Three charges: from a local energy fitted at a few configurations to a proof

Particles 1, 2 and 3 move with masses 1, 1 and 4 and charges −1, −1 and 2, and their centre of mass is at rest. The distances of 1 and 2 from 3 are a and b, and from each other u. Throughout, ∇² stands for Σ∇ᵢ²/mᵢ and ∇f·∇g for Σ∇ᵢf·∇ᵢg/mᵢ, summed over the moving particles. E is the ground-state energy. In units with ħ = 1, in which the Coulomb energy of unit charges at unit distance is 1,
  H = −∇²/2 + V, with V = −2/a − 2/b + 1/u.
A large variational calculation gives E ≈ −2.31214 (computed), and the continuum starts at −1.6. The task is to prove a lower bound without a basis set.

The configurations are |a − b| ≤ u ≤ a + b. The cosines of the triangle's angles at 1, 2 and 3 are c₁ = (a² + u² − b²)/(2au), c₂ = (b² + u² − a²)/(2bu) and c = (a² + b² − u²)/(2ab). The lowest state is unique and has no nodes, so it is a function of a, b and u that is symmetric in a and b. With Δ = ∇²,
  |∇a|² = 5/4, |∇b|² = 5/4, |∇u|² = 2, ∇a·∇b = c/4, ∇a·∇u = c₁, ∇b·∇u = c₂, Δa = 5/(2a), Δb = 5/(2b), Δu = 4/u.

The local energy of φ = exp(−S) is
  W = Hφ/φ = V + ΔS/2 − |∇S|²/2.
For any state ψ of this form, integration by parts gives ⟨ψ|H − W|ψ⟩ = ∫|∇ψ − ψ∇φ/φ|²/2 ≥ 0, so E ≥ inf W (Barta's inequality). Here S must be finite inside the region. It may have cusps, but no kink across a surface, which would add a delta function to W. It is easy to choose the coefficients that maximize the lowest W on a sample of configurations, but that proves nothing, since the optimum tends to push W down wherever it is not sampled. So minimize W numerically to find a counterexample, a simple configuration where W is lower, add it to the sample, and optimize again. The coefficients are rounded one at a time, optimizing the rest again. Rounding can lower W a little. The final bound is a round number just below inf W, and its gap to E comes from the printed numbers. Where W can diverge, the constraint is that its leading coefficient is not negative. Limits are for ε → 0⁺.

Take S = α(a + b) + βu + γ(ln(3 + a) + ln(3 + b)) + δu²/(2 + u) + η(ln(0.5 + a²) + ln(0.5 + b²)), for which
  ∂S/∂a = α + 2ηa/(0.5 + a²) + γ/(3 + a),
  ∂S/∂b = α + 2ηb/(0.5 + b²) + γ/(3 + b),
  ∂S/∂u = β + 2δu/(2 + u) − δu²/(2 + u)²,
  ΔS = 5α/(2a) + 5α/(2b) + 4β/u + 15η/(2(0.5 + a²)) − 5ηa²/(0.5 + a²)² + 15η/(2(0.5 + b²)) − 5ηb²/(0.5 + b²)² + 12δ/(2 + u) − 12δu/(2 + u)² + 4δu²/(2 + u)³ + 5γ/(2a(3 + a)) − 5γ/(4(3 + a)²) + 5γ/(2b(3 + b)) − 5γ/(4(3 + b)²).
The last three terms of S were picked by scanning about 11 simple ones, with constants sized from the variational wave function. That scan already optimized S over all configurations, and proved E ≥ −2.58 with
  S = 0.28(a + b) − 0.466u + 4(ln(3 + a) + ln(3 + b)) + 0.8u²/(2 + u) + 0.1(ln(0.5 + a²) + ln(0.5 + b²)).
Here the coefficients are found again from a sample, and the known optimum's gap to E sets how finely to round, and when to stop.

Begin with a sample of typical configurations, drawn at random from the variational wave function and moved to the nearest points of a coarse grid:
  a = 2, b = 0.5, u = 2 (83° apart as seen from 3): W ≈ −4.5 + 3.125α + β + 0.7633γ + 0.875δ + 4.228η − (1.132α + 0.4831β + 0.2749γ + 0.3624δ + 1.258η)² − (0.8755β − 0.02065γ + 0.6567δ − 0.1071η)² − (0.04257γ + 0.2207η)²
  a = 1.8, b = 1.55, u = 0.35 (8° apart as seen from 3): W ≈ 0.4557 + 1.501α + 5.714β + 0.2646γ + 2.192δ + 1.003η − (1.224α + 0.04205β + 0.2619γ + 0.01159δ + 1.242η)² − (0.9991β − 0.00407γ + 0.2754δ − 0.0375η)² − (0.004035γ + 0.03718η)²
  a = 2.5, b = 2, u = 1.5 (37° apart as seen from 3): W ≈ −1.133 + 1.125α + 1.333β + 0.1702γ + 1.085δ + 0.5521η − (1.204α + 0.2491β + 0.2299γ + 0.1678δ + 0.9812η)² − (0.9685β − 0.002816γ + 0.6522δ − 0.02295η)² − (0.00888γ + 0.07235η)²
  a = 2.25, b = 0.75, u = 2.5 (101° apart as seen from 3): W ≈ −3.156 + 2.222α + 0.8β + 0.4831γ + 0.7298δ + 2.549η − (1.097α + 0.6482β + 0.2508γ + 0.5201δ + 1.218η)² − (0.7615β − 0.01223γ + 0.6111δ − 0.09675η)² − (0.04161γ + 0.3292η)²
  a = 1.375, b = 0.375, u = 1.25 (63° apart as seen from 3): W ≈ −5.988 + 4.242α + 1.6β + 1.108γ + 1.227δ + 5.739η − (1.168α + 0.327β + 0.3065γ + 0.2031δ + 1.355η)² − (0.945β − 0.02085γ + 0.5872δ − 0.006281η)² − (0.02947γ + 0.008879η)²
  a = 0.6, b = 0.35, u = 0.75 (101° apart as seen from 3): W ≈ −7.714 + 5.655α + 2.667β + 1.541γ + 1.641δ + 8.377η − (1.097α + 0.6876β + 0.316γ + 0.3239δ + 1.382η)² − (0.7261β − 0.001926γ + 0.342δ + 0.02516η)² − (0.01165γ − 0.1522η)²

Round 1. The best coefficients for the sample are about η = 6, δ = 0.98, γ = −34.5, β = −0.467 and α = 2.29, and the lowest W in it is then −1.30. That is above the computed E, so W must be lower somewhere else.
A counterexample is a = 1 + ε, b = ε, u = 1 (particle 2 at 3, in line on the same side of 3), where
  εW → 5α/4 + 5γ/12 − 2.
With these coefficients that is −14, so W → −∞. Add it to the sample.

Round 2. The best coefficients for the sample are about η = 0.15, δ = 1.2, γ = 5.2, β = −0.828 and α = −0.133, and the lowest W in it is then −2.46.
A counterexample is a = 1 + ε, b = 1, u = ε (particles 1 and 2 together), where
  εW → 2β + 1.
With these coefficients that is −0.66, so W → −∞. Add it to the sample.

Round 3. The best coefficients for the sample are about η = 0.21, δ = 0.71, γ = 5.5, β = −0.5 and α = −0.23, and the lowest W in it is then −2.49.
A counterexample is a = 1, b = 0.5, u = 0.5 (in line on the same side of 3), where
  W ≈ −4 + 3.75α + 4β + 0.937γ + 1.95δ + 5.28η − (1.22α + 0.328γ + 1.63η)² − (β − 0.0179γ + 0.36δ)².
With these coefficients that is −2.81. Add it to the sample.

Round 4. The best coefficients for the sample are about η = 0.13, δ = 0.81, γ = 5.2, β = −0.49 and α = −0.13, and the lowest W in it is then −2.50.
A counterexample is a = 1.1, b = 0.1, u = 1 (in line on the same side of 3), where
  W ≈ −20.818 + 13.636α + 2β + 4.2072γ + 1.4074δ + 8.4153η − (1.2247α + 0.3469γ + 1.028η)² − (β − 0.039339γ + 0.55556δ + 0.4472η)².
With these coefficients that is −2.66. Add it to the sample.

Round 5. The best coefficients for the sample are about η = 0.18, δ = 0.63, γ = 5.6, β = −0.39 and α = −0.26, and the lowest W in it is then −2.50.
A counterexample is a = 1, b = 1, u = 1.5 (97° apart as seen from 3), where
  W ≈ −3.33 + 2.5α + 1.33β + 0.547γ + 1.08δ + 2.78η − (1.1α + 0.679β + 0.276γ + 0.458δ + 1.47η)² − (0.734β + 0.494δ)².
With these coefficients that is −2.65. Add it to the sample.

Round 6. The best coefficients for the sample are about η = 0.1, δ = 0.82, γ = 4.8, β = −0.5 and α = 0.03, and the lowest W in it is then −2.51.
A counterexample is a = 1.3, b = 0.3, u = 1 (in line on the same side of 3), where
  W ≈ −7.205 + 5.128α + 2β + 1.395γ + 1.407δ + 6.541η − (1.225α + 0.328γ + 1.35η)² − (β − 0.03524γ + 0.5556δ + 0.08513η)².
With these coefficients that is −2.64. Add it to the sample.

Round 7. The best coefficients for the sample are about η = 0.084, δ = 0.9, γ = 5.7, β = −0.48 and α = −0.27, and the lowest W in it is then −2.54.
A counterexample is a = 1/ε + 0.5, b = 0.5, u = 1/ε + 1 (particle 1 far away, in line on opposite sides of 3), where
  W tends to about −4 + 2.5α + 0.6633γ + 3.889η − (α + β + 0.1429γ + δ + 0.6667η)² − (0.175γ + 0.8165η)².
With these coefficients that is −2.74. Add it to the sample.

Round 8. The best coefficients for the sample are about η = 0.089, δ = 0.77, γ = 5, β = −0.41 and α = −0.042, and the lowest W in it is then −2.54.
A counterexample is a = 1.2, b = 1, u = 2 (131° apart as seen from 3), where
  W ≈ −3.167 + 2.292α + β + 0.486γ + 0.875δ + 2.365η − (1.043α + 0.8702β + 0.2545γ + 0.6527δ + 1.34η)² − (0.4927β − 0.0002114γ + 0.3695δ − 0.001709η)² − (0.007071γ + 0.05715η)².
With these coefficients that is −2.60. Add it to the sample.

Round 9. The best coefficients for the sample are about η = 0.072, δ = 0.74, γ = 4.3, β = −0.4 and α = 0.2, and the lowest W in it is then −2.56.
No configuration is much lower now. With S = 0.2(a + b) − 0.4u + 4.3(ln(3 + a) + ln(3 + b)) + 0.74u²/(2 + u) + 0.072(ln(0.5 + a²) + ln(0.5 + b²)), the inequality W ≥ −2.6, with its denominators cleared, was verified rigorously for all configurations by Bernstein subdivision. That proves E ≥ −2.6, which leaves a gap of 0.29 to the computed E. This bound is worse than the −2.58 that the scan had already proved. Without rounding, the lowest W in the sample could reach −2.56 (computed). So no coefficients can give more than about that, and the rest of the gap needs more terms.